Casimir inequalities for the spin-½ Heisenberg chain of corner-sharing hexagons

Each cell n ∈ ℤ has spins aₙ, bₙ, cₙ, dₙ and fₙ of length ½ (ħ = 1), and

H = Σₙ [2 (aₙ·bₙ + aₙ·cₙ + dₙ·aₙ₊₁ + fₙ·aₙ₊₁) − 3 (bₙ·dₙ + cₙ·fₙ)].

Bound the ground-state energy per cell, e, in exact rationals by adding angular momenta.

Bounds and percentage ranges are rounded outwards (lower ends down, upper ends up), but a fraction's decimal after ≈ is rounded to the nearest. The gap and percentages come from the printed bounds.

Averaged over n, let x = ⟨aₙ·bₙ + aₙ·cₙ + dₙ·aₙ₊₁ + fₙ·aₙ₊₁⟩/4 and y = ⟨bₙ·dₙ + cₙ·fₙ⟩/2, so that e = 8x − 6y. A block here is two groups of spins, with one coupling inside each and one between them. The pairs in a group of total length A add up to [A(A + 1) − Σs(s + 1)]/2, and groups of lengths A ≥ B have a scalar product in [−B(A + 1), AB]. A block's lowest level, averaged over its images under the lattice's symmetries, is a linear inequality on the means, and a linear program combines these.

Single bonds give x ≥ −3/4 and y ≤ 1/4, so e ≥ −6 − 3/2 = −15/2 = −7.5.

Blocks of three spins:
- a₁·(b₁ + c₁) ≥ −½×(1 + 1), so x ≥ −1/2 (the last optimum had −3/4).
Then e = 8x − 6y ≥ −4 − 3/2 = −11/2 = −5.5. An optimal point is x = −1/2, y = 1/4.

Blocks of four spins:
- a₂·(d₁ + f₁ + b₂) ≥ −½×(3/2 + 1), so x ≥ −5/12 (was −1/2).
Then e = 8x − 6y ≥ −10/3 − 3/2 = −29/6 ≈ −4.8333. An optimal point is x = −5/12, y = 1/4.

Blocks of five spins:
- a₂·(d₁ + f₁ + b₂ + c₂) ≥ −½×(2 + 1), so x ≥ −3/8 (was −5/12).
Then e = 8x − 6y ≥ −3 − 3/2 = −9/2 = −4.5. An optimal point is x = −3/8, y = 1/4. Such blocks of six gain nothing in x and y alone.

All two-group blocks of up to six among seven consecutive spins (ordered a₁, b₁, c₁, d₁, f₁, a₂, …), with 12 unknowns, stay at −9/2.

From above, take products of blocks in which two groups at full length are coupled to their least total spin. The projection theorem gives the moments, and a bond between blocks has their product. Periods of 1 and 2 cells were searched.
- Single spins, repeated every cell: point a₁ up and b₁, c₁, d₁, f₁ down. Then x = −1/4 and y = 1/4, so e ≤ −7/2 = −3.5.
- Pairs: nothing lower was found.
- Up to five spins, repeated every cell: couple d₁ + f₁ + b₂ + c₂ (spin 2) with a₂ to total spin 3/2, pointing up, so that, for example, ⟨d₁·a₂⟩ = −3/8, ⟨dᶻ₁⟩ = 9/20 and ⟨aᶻ₂⟩ = −3/10. Then x = −3/8 and y = 81/400, so e ≤ −843/200 = −4.215.

Numerically, locally translation-invariant density matrices on 11 spins certify e ≥ −4.3156 (0.9 s for the best cluster tried), and a matrix-product state of bond dimension 32 certifies e ≤ −4.3122 (0.5 s). The gap between the rational bounds −9/2 and −843/200 is 0.285, about 6.6% of |e| ≈ 4.3122. By the numerical bounds, the rational lower bound's own error is 64 to 66% of that gap.

The matrix-product state has x = −0.3669 and y = 0.2295 (uncertified). Its excess over −9/2 is the sum of each inequality's slack times its multiplier:

inequality | slack | multiplier | product
x ≥ −3/8 | 0.0081 | 8 | 0.0648
y ≤ 1/4 | 0.0205 | 6 | 0.1230

These products, from the rounded means, add up to 0.1878.